He⁺ in a spherical cavity with a Robin wall: Temple and Lehmann bounds

In atomic units, H = −½∇² − 2/r acts in the 3D continuum region r < 0.25, with ∂ψ/∂r = −½ψ at r = 0.25. Enclose E, the lowest level with ℓ = 0. Levels are counted within that sector.

Bounds, including intermediate ones, are rounded outwards (lower ones down, upper ones up). Gaps come from the printed numbers.

If E < ρ ≤ E₂, the second level, then (H − E)(H − ρ) ≥ 0. That gives Temple's E ≥ ⟨H⟩ − variance/(ρ − ⟨H⟩) whenever ⟨H⟩ < ρ. A polynomial with one node whose local energy Hψ/ψ is proved to exceed 140 shows that E₂ does too. Take ρ = 140.

Put r = 0.25x and write the radial function as f(x). On 0 < x < 1,
  Hf = [−8x f″ − 16f′ − 8f]/x.
The measure is x² dx, and f needs f′(1) = −(1/8)f(1). The first three basis functions are
  f₁ = 9 − x,  Hf₁ = −56/x + 8
  f₂ = 17x − 9x²,  Hf₂ = −272/x + 296 + 72x
  f₃ = 25x² − 17x³,  Hf₃ = −1200 + 1432x + 136x²
i, j | ⟨fᵢ, fⱼ⟩ | ⟨fᵢ, Hfⱼ⟩ | ⟨Hfᵢ, Hfⱼ⟩
1, 1 | 227/10 | −634/3 | 8128/3
1, 2 | 403/20 | −2576/15 | 16336/3
2, 2 | 643/35 | −202/3 | 319712/15
1, 3 | 373/21 | −2134/15 | 72704/15
2, 3 | 2777/168 | −916/105 | 61168/3
3, 3 | 3817/252 | 257/3 | 3486464/105

Alone, f₁ has ⟨H⟩ = −6340/681 ≈ −9.310 and variance 32.68. Subtracting 32.68/149.3 ≈ 0.219 gives E ≥ −9.529.
The 2×2 secular equation 3425ε² − 469744ε − 4748352 = 0 has roots −9.4563 and 146.61 (rounded up), so E ≤ −9.4563. Lehmann's vector, which maximizes the Temple bound, is near
  f = 5f₁ − f₂ = 45 − 22x + 9x²,
  Hf = −8/x − 256 − 72x,
with ⟨H⟩ = −381500/40359 ≈ −9.452662 and variance 0.64901. Subtracting 0.64901/149.45 ≈ 0.004343 gives E ≥ −9.45701.
The 3×3 secular equation ε³ − 634.867ε² + 64989.3ε + 672213 ≈ 0 has roots −9.4567, 141.32 and 503.01 (rounded up), so E ≤ −9.4567. Lehmann's vector is near
  f = 78f₁ − 16f₂ + f₃ = 702 − 350x + 169x² − 17x³,
  Hf = −16/x − 5312 + 280x + 136x²,
with ⟨H⟩ ≈ −9.4560274 and variance 0.11705. Subtracting 0.11705/149.46 ≈ 0.0007832 gives E ≥ −9.456811.

The gap is given relative to Δ = E₂ − E ≈ 150:
functions | Ritz upper | Temple with Ritz's vector | Lehmann lower | gap/Δ | seconds
1 | −9.30 | −9.53 | −9.53 | 0.0015 | 0.001
2 | −9.45638 | −9.45886 | −9.45694 | 3.7e-6 | 0.002
3 | −9.456797 | −9.456867 | −9.456810 | 8.7e-8 | 0.003

The sector's lowest level of H + g/r is concave in g, with slope ⟨1/r⟩. Local-energy bounds put it above −3.21 at g = 1, above −15.86 at g = −1 and below −9.45 at g = 0. The two chords give 6.24 ≤ ⟨1/r⟩ ≤ 6.41.